A Peierls distortion of the Hubbard model on the chain at n = 1

Spin-½ electrons move on an infinite one-dimensional lattice with sites A and B in each cell. Each cell's bonds, with the far end's cell offset in brackets, are A–B, B–A(1). Each site has two bonds.

  H = −Σ_bonds t T_ij + Σ_sites (U/2) q_i²,

with T_ij = Σ_σ (c†_iσ c_jσ + h.c.) and q_i = n_i − 1. Here t = 1 and U = 16. There is n = 1 electron per site, and e is the ground-state energy per site. A static distortion multiplies t by 1 + u on A–B, and by 1 − u on B–A(1), at an elastic cost Ku² per site, with |u| ≤ 1. For which K does the minimum of Φ = e(u) + Ku² provably lie at u ≠ 0, and where?

Bounds on e, Φ and |u| are rounded outwards (lower ones down, upper ones up), and the limits on K down. Gaps come from the printed numbers.

Lower bounds come from Anderson's argument. In a symmetry-averaged state equivalent terms have equal means, so one cell of H has the same mean as any cluster operator h with the same total coefficient for each type of term. That mean is at least the lowest level of h over all particle numbers. All sites are equivalent. At u ≠ 0 only the symmetries that keep the distortion count, so some types split. The coefficients are optimized on the sites A0 B0 A1 B1, and then on A0 B0 A1 B1 A2 B2 A3 B3, there with T_ij and S_i·S_j allowed on further pairs (S_i the spin at i), in 16 s a point. Sites are named by position, so B1 is site B of cell 1. Upper bounds are from matrix-product states of bond dimension up to 56. The gap between the two is given relative to the energy 0.1707 that the undistorted trial state gains over uncorrelated sites, filled at random so as to minimize just the on-site terms. These have energy 0.

At u = 0, with sites numbered from 1 as listed, the coefficients on four sites round to
  h = −(T_12 + T_34)/2 − T_23 + 0.23(q_1² + q_4²)/2 + 15.77(q_2² + q_3²)/2.
With 0, 1, 2, … electrons the lowest levels are about 16.00, 7.09, −0.08, −0.23, −0.377, −0.23, −0.08, 7.09, 16.00. The proved minimum gives e ≥ −0.3772/2 = −0.1886.

At u = 0.5, the coefficients on four sites round to
  h = −1.5(T_12 + T_34)/2 − 0.5 T_23 + 0.66(q_1² + q_4²)/2 + 15.34(q_2² + q_3²)/2.
The levels are about 16.00, 7.76, 0.44, −0.06, −0.564, −0.06, 0.44, 7.76, 16.00. The proved minimum gives e ≥ −0.5644/2 = −0.2822.

The table's other lower bounds, including all those on 8 sites, come from separate certificates that are not shown. Unless stated otherwise, what follows uses the better lower bound in each row.
u | lower bound, 4 sites | lower bound, 8 sites | upper bound | gap
0 | −0.1886 | −0.1741 | −0.1707 | 2.0%
0.1 | −0.1936 | −0.1821 | – | –
0.2 | −0.2074 | −0.2000 | −0.1998 | 0.12%
0.3 | −0.2278 | −0.2232 | −0.2230 | 0.12%
0.4 | −0.2531 | −0.2501 | −0.2500 | 0.059%
0.5 | −0.2822 | −0.2803 | −0.2802 | 0.059%
0.6 | −0.3146 | −0.3134 | −0.3133 | 0.059%
0.8 | −0.3880 | −0.3877 | −0.3876 | 0.059%
1 | −0.4722 | −0.4722 | – | –

The lattice distorts if some trial state has Φ below the lower bound at u = 0:
  u = 0.2: (−0.1741 + 0.1998)/0.2² proves it for K < 0.642
  u = 0.3: (−0.1741 + 0.2230)/0.3² proves it for K < 0.543
  u = 0.4: (−0.1741 + 0.2500)/0.4² proves it for K < 0.474
  u = 0.5: (−0.1741 + 0.2802)/0.5² proves it for K < 0.424
  u = 0.6: (−0.1741 + 0.3133)/0.6² proves it for K < 0.386
  u = 0.8: (−0.1741 + 0.3876)/0.8² proves it for K < 0.333
So u ≠ 0 for every K < 0.642. The bound from four sites would reach K < 0.383. If the trial energy at u = 0 were exact, the limit would be 0.727.

A symmetry reverses u, and e is concave in u since H is linear in it. So between grid points e lies above the chords of the lower bounds. At K = 0.51 the best trial state has Φ ≤ −0.1998 + 0.51 × 0.2² ≤ −0.1794.
range of u | slope of the chord | Φ is at least | verdict
0 to 0.1 | −0.08 | −0.1773 | excluded
0.1 to 0.2 | −0.179 | −0.1800 | possible
0.2 to 0.3 | −0.232 | −0.1800 | possible
0.3 to 0.4 | −0.269 | −0.1773 | excluded
0.4 to 0.5 | −0.302 | −0.1685 | excluded
0.5 to 0.6 | −0.331 | −0.1528 | excluded
0.6 to 0.8 | −0.3715 | −0.1298 | excluded
0.8 to 1 | −0.4225 | −0.0613 | excluded
Solving for the crossings, and rounding outwards, leaves 0.14 ≤ |u| ≤ 0.27.

At K = 0.35, u = 0.4 gives Φ ≤ −0.1940, which leaves 0.36 ≤ |u| ≤ 0.47. At K = 1, u = 0 gives Φ ≤ −0.1707, which leaves |u| ≤ 0.13. At K = 3, u = 0 gives Φ ≤ −0.1707, which leaves |u| ≤ 0.05.